Casimir bounds for Cr₆ as an open chain of 6

All 6 sites are Cr³⁺ (s = 3/2). H = Σ J Sᵢ·Sⱼ over 5 bonds (model values, cm⁻¹):
J = 12 on 1–2, 2–3, 3–4, 4–5, 5–6
Bound E₀, the lowest of its 4096 energies, by splitting H into solvable pieces.

Bounds are rounded outwards (lower ones down, upper ones up). Gaps, the slack and its shares come from the printed numbers.

If H is a sum of pieces, E₀ is at least the sum of their lowest eigenvalues. S(A) sums the spins on the sites A, so S(A)² = Σ s(s+1) + 2Σ Sᵢ·Sⱼ. Two such spins of sizes a and b, coupled to c (written a ⊗ b → c), have S(A)·S(B) = [c(c+1) − a(a+1) − b(b+1)]/2. Images are under (1 6)(2 5)(3 4).

Minimizing each bond, E₀ ≥ −5×12×(3/2)×(3/2 + 1) = −225. That would need S₂·S(1,3) = −2×3.75 = −7.5, below its minimum −6.

A star is a site with some of its neighbours. A linear program shares the couplings among stars:
  12 S₂·S(1,3) ≥ −12×(3/2)×(3 + 1) = −72; likewise S₅·S(4,6)
  12 S₃·S₄ ≥ −12×(3/2)×(3/2 + 1) = −45
So E₀ ≥ −2×72 − 45 = −189.

Any state's mean energy bounds E₀ from above. A collinear state with 2, 4, 6 down satisfies every bond and gives −5×27 = −135. In a coupled state Sᵢ acts as gᵢS(A) (projection theorem), with g = 1 at first. Joining A to B adds the energy K times the product S(A)·S(B), where K = Σ J gᵢgⱼ over the bonds between them:
  Align S(1,3) to 3: g = 1/2.
  Align S(4,6) to 3: g = 1/2.
  S(1,3) with S₂, 3 ⊗ 3/2 → 3/2: product (3.75 − 12 − 3.75)/2 = −6, K = 2×12×(1/2) = 12, energy −72; g scales by (12 − 6)/3.75 = 8/5 and −3/5.
  S(1,2,3) with S₅, 3/2 ⊗ 3/2 → 3: product (12 − 3.75 − 3.75)/2 = 2.25, K = 0, energy 0; g scales by 1/2 and 1/2.
  S(1,2,3,5) with S(4,6), 3 ⊗ 3 → 0: product (0 − 12 − 12)/2 = −12, K = 12×(2/5)×(1/2) + 2×12×(1/2)×(1/2) = 8.4, energy −100.8.
So E₀ ≤ −72 − 100.8 = −172.8, with S = 0.

method | certified E₀ | relative gap to −177.08
5 bonds | ≥ −225.00 | 27%
+ 4 stars | ≥ −189.00 | 6.7%
+ mixtures of S(A)², S(B)², S(A)·S(B) (<0.1 s) | ≥ −189.00 | 6.7%
SDP, ⟨O†O⟩ ≥ 0 for O linear in the spins (9 moments, <0.1 s) | ≥ −225.01 | 27%
SDP, O quadratic (75 moments, <0.1 s) | ≥ −177.59 | 0.29%
collinear | ≤ −135.00 | 24%
coupled | ≤ −172.80 | 2.4%
diagonalization (blocks ≤ 120, 0.1 s) | −177.09 to −177.08 | 0

Uncertified ⟨Sᵢ·Sⱼ⟩, averaged over images, in the ground state (coupled state in brackets): −3.23 (−3.00) on 1–2, −2.65 (−3.00) on 2–3, −2.99 (−2.40) on 3–4. The last split's slack, −177.08 + 189 = 11.92, divides among its pieces by how far their means in that state (from unrounded correlations) exceed their minima:
piece | mean | minimum | share with images
12 S₃·S₄ | −35.85 | −45 | 77%
12 S₂·S(1,3) | −70.62 | −72 | 23%

Diagonalization finds S = 0 for the ground state. It puts other total spins, led by 1, above −173.55, so at least 3.53 cm⁻¹ higher.